What an optimal P, Q and G certificate looks like

Example 1: FeH(CH₂)⁻ (quintet), in 6-31G

FeH(CH₂)⁻, linear at the metal. Its nuclei are fixed at these points, in Å:
Fe 0 0 0.406
H2 0 0 2.006
C 0 0 −1.424
H4 0 0.914 −2.017
H5 0 −0.914 −2.017
We keep 16 electrons in 32 localized ROHF/6-31G orbitals of the quintet, and freeze 20 core electrons. Filled in Hartree–Fock: 1 = dyz(Fe), 2 = σ(Fe–H2), 3 = σ(Fe–C), 4 = px(C), 5 = σ(C–H4), 6 = σ(C–H5). Half filled: 7 = d(Fe), 8 = dxy(Fe), 9 = dxz(Fe), 10 = d′(Fe). Empty: 11 = σ*(H2–Fe–C), 12 = σ*(C–H4), 13 = σ*(C–H5). Outer (empty, and beyond the valence shells): 14–25 = s, px, py, pz, px′, py′, pz′, dxy, dyz, dz², dxz, dx²−y² on Fe; 26 = s on H2; 27–30 = s, px, py, pz on C; 31 = s on H4; 32 = s on H5.

H is the Hamiltonian in these orbitals, defined by its integrals rounded to doubles, and E₀ is its lowest quintet energy, in this finite basis and not the continuum. Energies are in millihartree, measured from the Hartree–Fock energy, rounded to −1301.72821 hartree. Hartree–Fock means the solution that our iterations reach, which need not be the lowest. Bounds are proved, rounding errors included, and other numbers are only computed. The bounds are rounded outwards, and the windows between them come from the printed numbers. A solve can stop short of its optimum, usually by under 0.1 millihartree, so two solves of the same program can differ slightly.

A lower bound L comes from a semidefinite program that writes H − L as a sum of squares, plus terms that vanish at this electron number and spin. The P, Q and G conditions supply the squares O†O in which O is a sum of terms a_p a_q (P), of terms a†_p a†_q (Q), or of terms a†_p a_q and a constant (G). We take the state with S_z = S.

An upper bound comes from a trial state, for which we try two or more choices of orbitals and starting point, suggested by a rough solve of a larger program that also has squares of cubic operators, and keep the most promising. Apart from the bound, we compute the state's second-order perturbation correction, from a random sample of its terms if there are too many to sum.

A selected-CI trial state of about 1 million determinants in natural orbitals gives E₀ ≤ −263.9, and second-order perturbation theory would lower its energy by 9.6. P, Q and G give E₀ ≥ −376.1, so the window between the bounds is 112.2 wide.

Each condition splits into blocks by the spin of O. Orbitals are numbered as above, with their spins. Every term of G has its Hartree–Fock mean subtracted. A block's weight is the sum of its squared coefficients, its rank counts its orthogonal squares that weigh over 1 millihartree, and its slack is the mean of its squares in the trial state. The slacks add up to the window, apart from rounding.
block | rank | weight | slack
same-spin P | 477 | 28000 | 9.17
opposite-spin P | 543 | 37000 | 19.24
same-spin Q | 7 | 62 | 0.21
opposite-spin Q | 26 | 1100 | 5.52
spin-conserving G | 307 | 35000 | 67.58
spin-flip G | 249 | 10000 | 10.41

Let Z be a block's Gram matrix, so that its squares sum to Σ Z_AB A†B over its terms A and B. A term's weight is Z_AA. Completing the square on A splits off Z_AA O†O, with O = Σ_B (Z_AB/Z_AA) B. The bound is tight only if O nearly annihilates the ground state. If Hartree–Fock dominates that state, O is built mostly of terms that annihilate Hartree–Fock, and uses the other terms X to cancel what correlation leaves. If X is nearly orthogonal to the rest of those, its best coefficient is about −Σ_B c_B ⟨X†B⟩/⟨X†X⟩, where the c_B are the coefficients of the terms that annihilate Hartree–Fock. Below, means are in the trial state, in thousandths.

Same-spin P. Here are some of its heaviest terms.
term | orbitals | weight
a21↑ a8↑ | outer dxy(Fe) and dxy(Fe) | 500
a22↑ a1↑ | outer dyz(Fe) and dyz(Fe) | 490
a24↑ a9↑ | outer dxz(Fe) and dxz(Fe) | 450
a25↑ a7↑ | outer dx²−y²(Fe) and d(Fe) | 430
a26↑ a2↑ | outer s(H2) and σ(Fe–H2) | 360
a23↓ a10↓ | outer dz²(Fe) and d′(Fe) | 350
a32↑ a6↑ | outer s(H5) and σ(C–H5) | 340
a23↑ a10↑ | outer dz²(Fe) and d′(Fe) | 330

Complete the square on a21↑ a8↑. Its largest terms are these.
term B | orbitals | coefficient | ⟨B†B⟩
a21↑ a8↑ | outer dxy(Fe) and dxy(Fe) | 1.00 | 0.20
a23↑ a10↑ | outer dz²(Fe) and d′(Fe) | 0.18 | 1.1
a24↑ a9↑ | outer dxz(Fe) and dxz(Fe) | 0.17 | 0.67
a22↑ a1↑ | outer dyz(Fe) and dyz(Fe) | 0.16 | 0.37
a23↑ a7↑ | outer dz²(Fe) and d(Fe) | −0.08 | 2.8
a14↑ a10↑ | outer s(Fe) and d′(Fe) | 0.05 | 4.0
a23↑ a3↑ | outer dz²(Fe) and σ(Fe–C) | 0.04 | 3.3
a25↑ a7↑ | outer dx²−y²(Fe) and d(Fe) | −0.03 | 0.82
With only the terms that annihilate Hartree–Fock, ⟨O†O⟩ would be 0.23. With all its terms it is 0.20.

Complete the square on a32↑ a6↑. Its largest terms are these.
term B | orbitals | coefficient | ⟨B†B⟩
a32↑ a6↑ | outer s(H5) and σ(C–H5) | 1.00 | 0.22
a13↑ a6↑ | σ*(C–H5) and σ(C–H5) | 0.48 | 2.7
a32↑ a3↑ | outer s(H5) and σ(Fe–C) | −0.13 | 1.6
a32↑ a13↑ | outer s(H5) and σ*(C–H5) | −0.10 | 0.024
a32↑ a5↑ | outer s(H5) and σ(C–H4) | −0.09 | 1.6
a16↑ a6↑ | outer py(Fe) and σ(C–H5) | 0.08 | 7.2
a32↑ a29↑ | outer s(H5) and outer py(C) | 0.06 | 0.0035
a22↑ a6↑ | outer dyz(Fe) and σ(C–H5) | −0.06 | 5.6
With only the terms that annihilate Hartree–Fock, ⟨O†O⟩ would be 0.22. With all its terms it is 0.23.

Opposite-spin P. Here are some of its heaviest terms.
term | orbitals | weight
a26↑ a26↓ | outer s(H2) | 630
a2↑ a26↓ | σ(Fe–H2) and outer s(H2) | 320
a26↑ a2↓ | outer s(H2) and σ(Fe–H2) | 300
a22↑ a22↓ | outer dyz(Fe) | 300
a32↑ a32↓ | outer s(H5) | 300
a24↑ a24↓ | outer dxz(Fe) | 300
a25↑ a25↓ | outer dx²−y²(Fe) | 280
a8↑ a21↓ | dxy(Fe) and outer dxy(Fe) | 270

Complete the square on a26↑ a26↓. The largest term of O that doesn't annihilate Hartree–Fock is X = a2↑ a2↓, for σ(Fe–H2), with ⟨X†X⟩ = 975. The largest that do are these.
term B | orbitals | coefficient | ⟨B†B⟩ | ⟨X†B⟩
a26↑ a26↓ | outer s(H2) | 1.00 | 1.0 | −30
a11↑ a26↓ | σ*(H2–Fe–C) and outer s(H2) | −0.40 | 1.0 | 24
a26↑ a11↓ | outer s(H2) and σ*(H2–Fe–C) | −0.35 | 0.78 | 19
a2↑ a26↓ | σ(Fe–H2) and outer s(H2) | −0.30 | 3.6 | −15
a26↑ a2↓ | outer s(H2) and σ(Fe–H2) | −0.27 | 2.3 | −17
a11↑ a11↓ | σ*(H2–Fe–C) | 0.17 | 11.0 | −52
These suggest −(−1.00·30 − 0.40·24 − 0.35·19 + 0.30·15 + 0.27·17 − 0.17·52)/975 = 0.047 for the coefficient of X, and the certificate has 0.079.
With only the terms that annihilate Hartree–Fock, ⟨O†O⟩ would be 4.2. With all its terms it is 0.38.

Complete the square on a22↑ a22↓. The largest term of O that doesn't annihilate Hartree–Fock is X = a1↑ a1↓, for dyz(Fe), with ⟨X†X⟩ = 12. The largest that do are these.
term B | orbitals | coefficient | ⟨B†B⟩
a22↑ a22↓ | outer dyz(Fe) | 1.00 | 0.037
a24↑ a24↓ | outer dxz(Fe) | 0.17 | 0.26
a17↑ a17↓ | outer pz(Fe) | 0.16 | 0.32
a23↑ a23↓ | outer dz²(Fe) | 0.14 | 0.49
a25↑ a25↓ | outer dx²−y²(Fe) | 0.13 | 0.073
a21↑ a21↓ | outer dxy(Fe) | 0.12 | 0.031
None of these overlaps much with X, whose coefficient is 0.109.
With only the terms that annihilate Hartree–Fock, ⟨O†O⟩ would be 0.76. With all its terms it is 1.1.

Same-spin Q. Here are some of its heaviest terms.
term | orbitals | weight
a†11↑ a†10↑ | σ*(H2–Fe–C) and d′(Fe) | 14

Complete the square on a†11↑ a†10↑. The largest term of O that doesn't annihilate Hartree–Fock is X = a†14↑ a†11↑, for outer s(Fe) and σ*(H2–Fe–C), with ⟨X†X⟩ = 938. The largest that do are these.
term B | orbitals | coefficient | ⟨B†B⟩ | ⟨X†B⟩
a†11↑ a†10↑ | σ*(H2–Fe–C) and d′(Fe) | 1.00 | 11.1 | −31
a†11↑ a†3↑ | σ*(H2–Fe–C) and σ(Fe–C) | 0.54 | 10.5 | 0
a†11↑ a†7↑ | σ*(H2–Fe–C) and d(Fe) | −0.52 | 6.7 | 11
a†11↑ a†2↑ | σ*(H2–Fe–C) and σ(Fe–H2) | 0.49 | 8.7 | −9
a†10↑ a†3↑ | d′(Fe) and σ(Fe–C) | −0.21 | 0.58 | 7
a†10↑ a†2↑ | d′(Fe) and σ(Fe–H2) | −0.21 | 0.71 | 12
These suggest −(−1.00·31 − 0.52·11 − 0.49·9 − 0.21·7 − 0.21·12)/938 = 0.048 for the coefficient of X, and the certificate has 0.051.
With only the terms that annihilate Hartree–Fock, ⟨O†O⟩ would be 10.5. With all its terms it is 8.2.

Opposite-spin Q. Here are some of its heaviest terms.
term | orbitals | weight
a†6↑ a†6↓ | σ(C–H5) | 170
a†2↑ a†2↓ | σ(Fe–H2) | 100
a†3↑ a†3↓ | σ(Fe–C) | 82
a†8↑ a†8↓ | dxy(Fe) | 53
a†7↑ a†7↓ | d(Fe) | 42
a†1↑ a†1↓ | dyz(Fe) | 41
a†9↑ a†9↓ | dxz(Fe) | 35
a†4↑ a†4↓ | px(C) | 33

Complete the square on a†6↑ a†6↓. The largest term of O that doesn't annihilate Hartree–Fock is X = a†13↑ a†13↓, for σ*(C–H5), with ⟨X†X⟩ = 983. The largest that do are these.
term B | orbitals | coefficient | ⟨B†B⟩ | ⟨X†B⟩
a†6↑ a†6↓ | σ(C–H5) | 1.00 | 8.3 | −77
a†5↑ a†5↓ | σ(C–H4) | 0.19 | 8.3 | −9
a†3↑ a†3↓ | σ(Fe–C) | 0.15 | 6.4 | −14
a†4↑ a†4↓ | px(C) | 0.10 | 30.5 | −7
a†3↑ a†6↓ | σ(Fe–C) and σ(C–H5) | 0.08 | 1.6 | 10
a†5↑ a†6↓ | σ(C–H4) and σ(C–H5) | 0.07 | 1.3 | 6
a†6↑ a†3↓ | σ(C–H5) and σ(Fe–C) | 0.07 | 1.5 | 11
a†6↑ a†5↓ | σ(C–H5) and σ(C–H4) | 0.06 | 1.3 | 5
These suggest −(−1.00·77 − 0.19·9 − 0.15·14 − 0.10·7 + 0.08·10 + 0.07·6 + 0.07·11 + 0.06·5)/983 = 0.081 for the coefficient of X, and the certificate has 0.112.
With only the terms that annihilate Hartree–Fock, ⟨O†O⟩ would be 10.8. With all its terms it is 4.5.

Spin-conserving G. Here are some of its heaviest terms.
term | orbitals | weight
a†1↑ a22↑ | outer dyz(Fe) → dyz(Fe) | 560
a†8↑ a21↑ | outer dxy(Fe) → dxy(Fe) | 550
a†9↑ a24↑ | outer dxz(Fe) → dxz(Fe) | 510
a†7↑ a25↑ | outer dx²−y²(Fe) → d(Fe) | 480
a†6↓ a32↓ | outer s(H5) → σ(C–H5) | 400
a†6↑ a32↑ | outer s(H5) → σ(C–H5) | 390
a†10↑ a23↑ | outer dz²(Fe) → d′(Fe) | 390
a†10↓ a23↓ | outer dz²(Fe) → d′(Fe) | 360

Complete the square on a†1↑ a22↑. The largest term of O that doesn't annihilate Hartree–Fock is X = a†22↓ a1↓, for dyz(Fe) → outer dyz(Fe), with ⟨X†X⟩ = 15. The largest that do are these.
term B | orbitals | coefficient | ⟨B†B⟩
a†1↑ a22↑ | outer dyz(Fe) → dyz(Fe) | 1.00 | 5.3
a†10↑ a23↑ | outer dz²(Fe) → d′(Fe) | 0.54 | 2.5
a†8↑ a21↑ | outer dxy(Fe) → dxy(Fe) | 0.54 | 4.2
a†9↑ a24↑ | outer dxz(Fe) → dxz(Fe) | 0.53 | 4.4
a†1↓ a22↓ | outer dyz(Fe) → dyz(Fe) | 0.51 | 0.32
None of these overlaps much with X, whose coefficient is 0.149.
With only the terms that annihilate Hartree–Fock, ⟨O†O⟩ would be 40.1. With all its terms it is 5.5.

Complete the square on a†10↓ a23↓. The largest term of O that doesn't annihilate Hartree–Fock is X = a†22↓ a1↓, for dyz(Fe) → outer dyz(Fe), with ⟨X†X⟩ = 15. The largest that do are these.
term B | orbitals | coefficient | ⟨B†B⟩
a†10↓ a23↓ | outer dz²(Fe) → d′(Fe) | 1.00 | 2.9
a†10↑ a23↑ | outer dz²(Fe) → d′(Fe) | 0.75 | 2.5
a†1↑ a22↑ | outer dyz(Fe) → dyz(Fe) | 0.56 | 5.3
a†9↑ a24↑ | outer dxz(Fe) → dxz(Fe) | 0.52 | 4.4
a†1↓ a22↓ | outer dyz(Fe) → dyz(Fe) | 0.49 | 0.32
a†9↓ a24↓ | outer dxz(Fe) → dxz(Fe) | 0.49 | 1.5
None of these overlaps much with X, whose coefficient is 0.144.
With only the terms that annihilate Hartree–Fock, ⟨O†O⟩ would be 54.3. With all its terms it is 6.8.

Spin-flip G. Here are some of its heaviest terms.
term | orbitals | weight
a†5↑ a31↓ | outer s(H4) → σ(C–H4) | 200
a†2↑ a26↓ | outer s(H2) → σ(Fe–H2) | 180
a†5↓ a31↑ | outer s(H4) → σ(C–H4) | 180
a†8↑ a21↓ | outer dxy(Fe) → dxy(Fe) | 150
a†7↑ a25↓ | outer dx²−y²(Fe) → d(Fe) | 120
a†2↓ a26↑ | outer s(H2) → σ(Fe–H2) | 120
a†1↑ a22↓ | outer dyz(Fe) → dyz(Fe) | 110
a†5↑ a12↓ | σ*(C–H4) → σ(C–H4) | 110

Complete the square on a†5↑ a31↓. The largest term of O that doesn't annihilate Hartree–Fock is X = a†12↑ a5↓, for σ(C–H4) → σ*(C–H4), with ⟨X†X⟩ = 976. The largest that do are these.
term B | orbitals | coefficient | ⟨B†B⟩ | ⟨X†B⟩
a†5↑ a31↓ | outer s(H4) → σ(C–H4) | 1.00 | 0.98 | 2
a†5↑ a12↓ | σ*(C–H4) → σ(C–H4) | 0.46 | 7.2 | 77
a†31↑ a31↓ | outer s(H4) | −0.18 | 0.88 | 0
a†5↑ a16↓ | outer py(Fe) → σ(C–H4) | −0.13 | 0.23 | 0
a†5↑ a22↓ | outer dyz(Fe) → σ(C–H4) | 0.11 | 0.016 | 0
a†5↑ a29↓ | outer py(C) → σ(C–H4) | 0.10 | 0.42 | −3
These suggest −(1.00·2 + 0.46·77 − 0.10·3)/976 = −0.038 for the coefficient of X, and the certificate has −0.047.
With only the terms that annihilate Hartree–Fock, ⟨O†O⟩ would be 2.6. With all its terms it is 0.49.

Complete the square on a†2↑ a26↓. The largest term of O that doesn't annihilate Hartree–Fock is X = a†26↑ a2↓, for σ(Fe–H2) → outer s(H2), with ⟨X†X⟩ = 982. The largest that do are these.
term B | orbitals | coefficient | ⟨B†B⟩ | ⟨X†B⟩
a†2↑ a26↓ | outer s(H2) → σ(Fe–H2) | 1.00 | 2.1 | 30
a†26↑ a26↓ | outer s(H2) | −0.35 | 4.6 | −17
a†2↑ a11↓ | σ*(H2–Fe–C) → σ(Fe–H2) | −0.25 | 7.1 | −19
a†11↑ a26↓ | outer s(H2) → σ*(H2–Fe–C) | 0.16 | 4.6 | −1
a†20↑ a26↓ | outer s(H2) → outer pz′(Fe) | −0.11 | 5.4 | 0
a†10↑ a26↓ | outer s(H2) → d′(Fe) | 0.11 | 0.16 | 3
These suggest −(1.00·30 + 0.35·17 + 0.25·19 − 0.16·1 + 0.11·3)/982 = −0.042 for the coefficient of X, and the certificate has −0.047.
With only the terms that annihilate Hartree–Fock, ⟨O†O⟩ would be 3.6. With all its terms it is 0.28.

Example 2: FeC⁺ at 1.84 Å (doublet), in cc-pVDZ

The definitions and methods carry over from above, with every symbol now referring to this example.

FeC⁺, with its nuclei 1.84 Å apart along z. We keep 11 electrons in 47 localized ROHF/cc-pVDZ orbitals of the doublet, and freeze 20 core electrons. Filled in Hartree–Fock: 1 = dyz(Fe), 2 = dxz(Fe), 3 = dxy(Fe), 4 = σ(Fe–C), 5 = sp(C). Half filled: 6 = dx²−y²(Fe). Empty: 7 = sd(Fe), 8 = σ*(Fe–C), 9 = px(C), 10 = py(C). Outer (empty, and beyond the valence shells): 11–38 = s, s′, px, py, pz, px′, py′, pz′, px′′, py′′, pz′′, dxy, dyz, dz², dxz, dx²−y², dxy′, dyz′, dz²′, dxz′, dx²−y²′, f−3, f−2, f−1, f+0, f+1, f+2, f+3 on Fe; 39–47 = s, px, py, pz, dxy, dyz, dz², dxz, dx²−y² on C.

H is the Hamiltonian in these orbitals, defined by its integrals rounded to doubles, and E₀ is its lowest doublet energy, in this finite basis and not the continuum. Energies are in millihartree, measured from the Hartree–Fock energy, rounded to −1299.70663 hartree.

A selected-CI trial state of about 1 million determinants in natural orbitals gives E₀ ≤ −491.4, and second-order perturbation theory would lower its energy by 12.3. P, Q and G give E₀ ≥ −633.9, so the window between the bounds is 142.5 wide.

block | rank | weight | slack
same-spin P | 1608 | 200000 | 10.56
opposite-spin P | 1710 | 230000 | 28.66
same-spin Q | 1 | 3.7 | 0.05
opposite-spin Q | 16 | 290 | 4.02
spin-conserving G | 367 | 73000 | 86.66
spin-flip G | 252 | 18000 | 12.44

Same-spin P. Here are some of its heaviest terms.
term | orbitals | weight
a38↓ a32↓ | outer f+3(Fe) and outer f−3(Fe) | 800
a32↑ a6↑ | outer f−3(Fe) and dx²−y²(Fe) | 800
a38↑ a3↑ | outer f+3(Fe) and dxy(Fe) | 790
a34↑ a1↑ | outer f−1(Fe) and dyz(Fe) | 670
a38↓ a3↓ | outer f+3(Fe) and dxy(Fe) | 530
a33↑ a3↑ | outer f−2(Fe) and dxy(Fe) | 530
a37↑ a6↑ | outer f+2(Fe) and dx²−y²(Fe) | 520
a38↓ a6↓ | outer f+3(Fe) and dx²−y²(Fe) | 510

Complete the square on a38↓ a32↓. The largest term of O that doesn't annihilate Hartree–Fock is X = a2↓ a1↓, for dxz(Fe) and dyz(Fe), with ⟨X†X⟩ = 400. The largest that do are these.
term B | orbitals | coefficient | ⟨B†B⟩ | ⟨X†B⟩
a38↓ a32↓ | outer f+3(Fe) and outer f−3(Fe) | 1.00 | 0.057 | 0
a37↓ a33↓ | outer f+2(Fe) and outer f−2(Fe) | 0.22 | 0.044 | −4
a31↓ a22↓ | outer dx²−y²′(Fe) and outer dxy(Fe) | −0.12 | 0.015 | 0
a26↓ a22↓ | outer dx²−y²(Fe) and outer dxy(Fe) | 0.12 | 0.12 | −1
a27↓ a26↓ | outer dxy′(Fe) and outer dx²−y²(Fe) | 0.12 | 0.0090 | 0
a31↓ a27↓ | outer dx²−y²′(Fe) and outer dxy′(Fe) | 0.09 | 0.0050 | 0
These suggest −(−0.22·4 − 0.12·1)/400 = 0.002 for the coefficient of X, and the certificate has 0.013.
With only the terms that annihilate Hartree–Fock, ⟨O†O⟩ would be 0.29. With all its terms it is 0.29.

Complete the square on a38↓ a6↓. Its largest terms are these.
term B | orbitals | coefficient | ⟨B†B⟩
a38↓ a6↓ | outer f+3(Fe) and dx²−y²(Fe) | 1.00 | 0.073
a32↓ a3↓ | outer f−3(Fe) and dxy(Fe) | −0.70 | 0.070
a36↓ a6↓ | outer f+1(Fe) and dx²−y²(Fe) | −0.11 | 0.076
a34↓ a3↓ | outer f−1(Fe) and dxy(Fe) | −0.11 | 0.64
a32↓ a22↓ | outer f−3(Fe) and outer dxy(Fe) | −0.06 | 0.0013
a35↓ a2↓ | outer f+0(Fe) and dxz(Fe) | −0.05 | 0.33
a36↓ a7↓ | outer f+1(Fe) and sd(Fe) | −0.04 | 0.077
a38↓ a37↓ | outer f+3(Fe) and outer f+2(Fe) | −0.04 | 0.031
With only the terms that annihilate Hartree–Fock, ⟨O†O⟩ would be 0.02. With all its terms it is 0.02.

Opposite-spin P. Here are some of its heaviest terms.
term | orbitals | weight
a32↑ a32↓ | outer f−3(Fe) | 390
a2↑ a36↓ | dxz(Fe) and outer f+1(Fe) | 380
a6↑ a38↓ | dx²−y²(Fe) and outer f+3(Fe) | 380
a3↑ a38↓ | dxy(Fe) and outer f+3(Fe) | 370
a35↑ a35↓ | outer f+0(Fe) | 370
a34↑ a34↓ | outer f−1(Fe) | 360
a3↑ a33↓ | dxy(Fe) and outer f−2(Fe) | 340
a33↑ a33↓ | outer f−2(Fe) | 340

Complete the square on a32↑ a32↓. The largest term of O that doesn't annihilate Hartree–Fock is X = a3↑ a3↓, for dxy(Fe), with ⟨X†X⟩ = 974. The largest that do are these.
term B | orbitals | coefficient | ⟨B†B⟩ | ⟨X†B⟩
a32↑ a32↓ | outer f−3(Fe) | 1.00 | 0.19 | −13
a38↑ a38↓ | outer f+3(Fe) | 1.00 | 0.19 | −13
a33↑ a33↓ | outer f−2(Fe) | 0.20 | 0.17 | −10
a37↑ a37↓ | outer f+2(Fe) | 0.20 | 0.058 | −1
a22↑ a22↓ | outer dxy(Fe) | 0.13 | 1.8 | −40
These suggest −(−1.00·13 − 1.00·13 − 0.20·10 − 0.20·1 − 0.13·40)/974 = 0.034 for the coefficient of X, and the certificate has 0.080.
With only the terms that annihilate Hartree–Fock, ⟨O†O⟩ would be 2.5. With all its terms it is 1.9.

Complete the square on a6↑ a38↓. Its largest terms are these.
term B | orbitals | coefficient | ⟨B†B⟩
a6↑ a38↓ | dx²−y²(Fe) and outer f+3(Fe) | 1.00 | 0.50
a32↑ a3↓ | outer f−3(Fe) and dxy(Fe) | 0.55 | 1.1
a3↑ a32↓ | dxy(Fe) and outer f−3(Fe) | −0.50 | 0.58
a38↑ a6↓ | outer f+3(Fe) and dx²−y²(Fe) | −0.44 | 0.071
a34↑ a3↓ | outer f−1(Fe) and dxy(Fe) | 0.11 | 0.99
a36↑ a6↓ | outer f+1(Fe) and dx²−y²(Fe) | 0.10 | 0.13
a32↑ a22↓ | outer f−3(Fe) and outer dxy(Fe) | 0.07 | 0.0067
a7↑ a36↓ | sd(Fe) and outer f+1(Fe) | −0.06 | 0.21
With only the terms that annihilate Hartree–Fock, ⟨O†O⟩ would be 0.14. With all its terms it is 0.14.

Opposite-spin Q. Here are some of its heaviest terms.
term | orbitals | weight
a†4↑ a†4↓ | σ(Fe–C) | 42
a†5↑ a†5↓ | sp(C) | 41
a†3↑ a†3↓ | dxy(Fe) | 21
a†6↑ a†6↓ | dx²−y²(Fe) | 19
a†1↑ a†1↓ | dyz(Fe) | 13

Complete the square on a†4↑ a†4↓. The largest term of O that doesn't annihilate Hartree–Fock is X = a†9↑ a†9↓, for px(C), with ⟨X†X⟩ = 542. The largest that do are these.
term B | orbitals | coefficient | ⟨B†B⟩ | ⟨X†B⟩
a†4↑ a†4↓ | σ(Fe–C) | 1.00 | 21.6 | −11
a†5↑ a†5↓ | sp(C) | 0.81 | 23.8 | −33
a†5↑ a†4↓ | sp(C) and σ(Fe–C) | 0.40 | 31.1 | −12
a†4↑ a†5↓ | σ(Fe–C) and sp(C) | 0.39 | 28.2 | −17
a†2↑ a†9↓ | dxz(Fe) and px(C) | 0.21 | 100.2 | −173
a†1↑ a†10↓ | dyz(Fe) and py(C) | 0.21 | 100.2 | −6
These suggest −(−1.00·11 − 0.81·33 − 0.40·12 − 0.39·17 − 0.21·173 − 0.21·6)/542 = 0.160 for the coefficient of X, and the certificate has 0.372.
With only the terms that annihilate Hartree–Fock, ⟨O†O⟩ would be 97.5. With all its terms it is 30.5.

Spin-conserving G. Here are some of its heaviest terms.
term | orbitals | weight
a†6↑ a32↑ | outer f−3(Fe) → dx²−y²(Fe) | 800
a†3↑ a38↑ | outer f+3(Fe) → dxy(Fe) | 800
a†1↑ a34↑ | outer f−1(Fe) → dyz(Fe) | 690
a†3↑ a33↑ | outer f−2(Fe) → dxy(Fe) | 510
a†6↑ a37↑ | outer f+2(Fe) → dx²−y²(Fe) | 510
a†1↑ a35↑ | outer f+0(Fe) → dyz(Fe) | 500
a†1↑ a37↑ | outer f+2(Fe) → dyz(Fe) | 450
a†3↓ a38↓ | outer f+3(Fe) → dxy(Fe) | 440

Complete the square on a†6↑ a32↑. The largest term of O that doesn't annihilate Hartree–Fock is X = a†38↓ a3↓, for dxy(Fe) → outer f+3(Fe), with ⟨X†X⟩ = 984. The largest that do are these.
term B | orbitals | coefficient | ⟨B†B⟩ | ⟨X†B⟩
a†6↑ a32↑ | outer f−3(Fe) → dx²−y²(Fe) | 1.00 | 0.90 | 9
a†3↑ a38↑ | outer f+3(Fe) → dxy(Fe) | −1.00 | 0.97 | −13
a†2↑ a33↑ | outer f−2(Fe) → dxz(Fe) | 0.50 | 0.60 | 7
a†1↑ a37↑ | outer f+2(Fe) → dyz(Fe) | −0.50 | 0.58 | −7
a†3↓ a38↓ | outer f+3(Fe) → dxy(Fe) | −0.36 | 0.74 | 0
a†6↓ a32↓ | outer f−3(Fe) → dx²−y²(Fe) | 0.35 | 0.74 | 3
These suggest −(1.00·9 + 1.00·13 + 0.50·7 + 0.50·7 + 0.35·3)/984 = −0.031 for the coefficient of X, and the certificate has −0.057.
With only the terms that annihilate Hartree–Fock, ⟨O†O⟩ would be 10.3. With all its terms it is 2.2.

Complete the square on a†1↑ a35↑. The largest term of O that doesn't annihilate Hartree–Fock is X = a†38↓ a3↓, for dxy(Fe) → outer f+3(Fe), with ⟨X†X⟩ = 984. The largest that do are these.
term B | orbitals | coefficient | ⟨B†B⟩ | ⟨X†B⟩
a†1↑ a35↑ | outer f+0(Fe) → dyz(Fe) | 1.00 | 0.46 | −6
a†7↑ a34↑ | outer f−1(Fe) → sd(Fe) | 0.69 | 0.92 | −5
a†3↑ a36↑ | outer f+1(Fe) → dxy(Fe) | 0.60 | 0.18 | −4
a†6↑ a34↑ | outer f−1(Fe) → dx²−y²(Fe) | −0.60 | 0.30 | 3
a†8↑ a34↑ | outer f−1(Fe) → σ*(Fe–C) | −0.48 | 1.0 | 4
a†2↑ a33↑ | outer f−2(Fe) → dxz(Fe) | −0.47 | 0.60 | 7
a†1↑ a37↑ | outer f+2(Fe) → dyz(Fe) | 0.47 | 0.58 | −7
a†1↓ a35↓ | outer f+0(Fe) → dyz(Fe) | 0.45 | 0.41 | −3
These suggest −(−1.00·6 − 0.69·5 − 0.60·4 − 0.60·3 − 0.48·4 − 0.47·7 − 0.47·7 − 0.45·3)/984 = 0.024 for the coefficient of X, and the certificate has 0.060.
With only the terms that annihilate Hartree–Fock, ⟨O†O⟩ would be 8.9. With all its terms it is 2.5.

Spin-flip G. Here are some of its heaviest terms.
term | orbitals | weight
a†1↑ a34↓ | outer f−1(Fe) → dyz(Fe) | 230
a†6↑ a38↓ | outer f+3(Fe) → dx²−y²(Fe) | 180
a†3↑ a38↓ | outer f+3(Fe) → dxy(Fe) | 180
a†1↑ a35↓ | outer f+0(Fe) → dyz(Fe) | 180
a†3↑ a33↓ | outer f−2(Fe) → dxy(Fe) | 180
a†6↑ a37↓ | outer f+2(Fe) → dx²−y²(Fe) | 180
a†6↑ a33↓ | outer f−2(Fe) → dx²−y²(Fe) | 170
a†3↑ a37↓ | outer f+2(Fe) → dxy(Fe) | 170

Complete the square on a†1↑ a34↓. The largest term of O that doesn't annihilate Hartree–Fock is X = a†36↑ a2↓, for dxz(Fe) → outer f+1(Fe), with ⟨X†X⟩ = 643. The largest that do are these.
term B | orbitals | coefficient | ⟨B†B⟩ | ⟨X†B⟩
a†1↑ a34↓ | outer f−1(Fe) → dyz(Fe) | 1.00 | 0.26 | 0
a†7↑ a35↓ | outer f+0(Fe) → sd(Fe) | −0.65 | 0.57 | 2
a†2↑ a36↓ | outer f+1(Fe) → dxz(Fe) | 0.55 | 0.26 | 5
a†3↑ a33↓ | outer f−2(Fe) → dxy(Fe) | 0.55 | 0.20 | −1
a†6↑ a37↓ | outer f+2(Fe) → dx²−y²(Fe) | 0.54 | 0.19 | −2
a†4↑ a35↓ | outer f+0(Fe) → σ(Fe–C) | 0.43 | 0.20 | −1
a†8↑ a35↓ | outer f+0(Fe) → σ*(Fe–C) | 0.40 | 0.64 | −1
a†6↑ a35↓ | outer f+0(Fe) → dx²−y²(Fe) | 0.26 | 0.16 | 1
These suggest −(−0.65·2 + 0.55·5 − 0.55·1 − 0.54·2 − 0.43·1 − 0.40·1 + 0.26·1)/643 = 0.001 for the coefficient of X, and the certificate has −0.012.
With only the terms that annihilate Hartree–Fock, ⟨O†O⟩ would be 0.96. With all its terms it is 0.99.

Complete the square on a†3↑ a38↓. The largest term of O that doesn't annihilate Hartree–Fock is X = a†35↑ a1↓, for dyz(Fe) → outer f+0(Fe), with ⟨X†X⟩ = 643. The largest that do are these.
term B | orbitals | coefficient | ⟨B†B⟩ | ⟨X†B⟩
a†6↑ a32↓ | outer f−3(Fe) → dx²−y²(Fe) | −1.01 | 0.31 | 0
a†3↑ a38↓ | outer f+3(Fe) → dxy(Fe) | 1.00 | 0.23 | 1
a†2↑ a33↓ | outer f−2(Fe) → dxz(Fe) | −0.43 | 0.29 | −2
a†1↑ a37↓ | outer f+2(Fe) → dyz(Fe) | 0.40 | 0.17 | 2
a†7↑ a34↓ | outer f−1(Fe) → sd(Fe) | 0.11 | 0.56 | −4
a†22↑ a38↓ | outer f+3(Fe) → outer dxy(Fe) | −0.10 | 0.81 | 0
These suggest −(1.00·1 + 0.43·2 + 0.40·2 − 0.11·4)/643 = −0.003 for the coefficient of X, and the certificate has −0.014.
With only the terms that annihilate Hartree–Fock, ⟨O†O⟩ would be 0.73. With all its terms it is 0.78.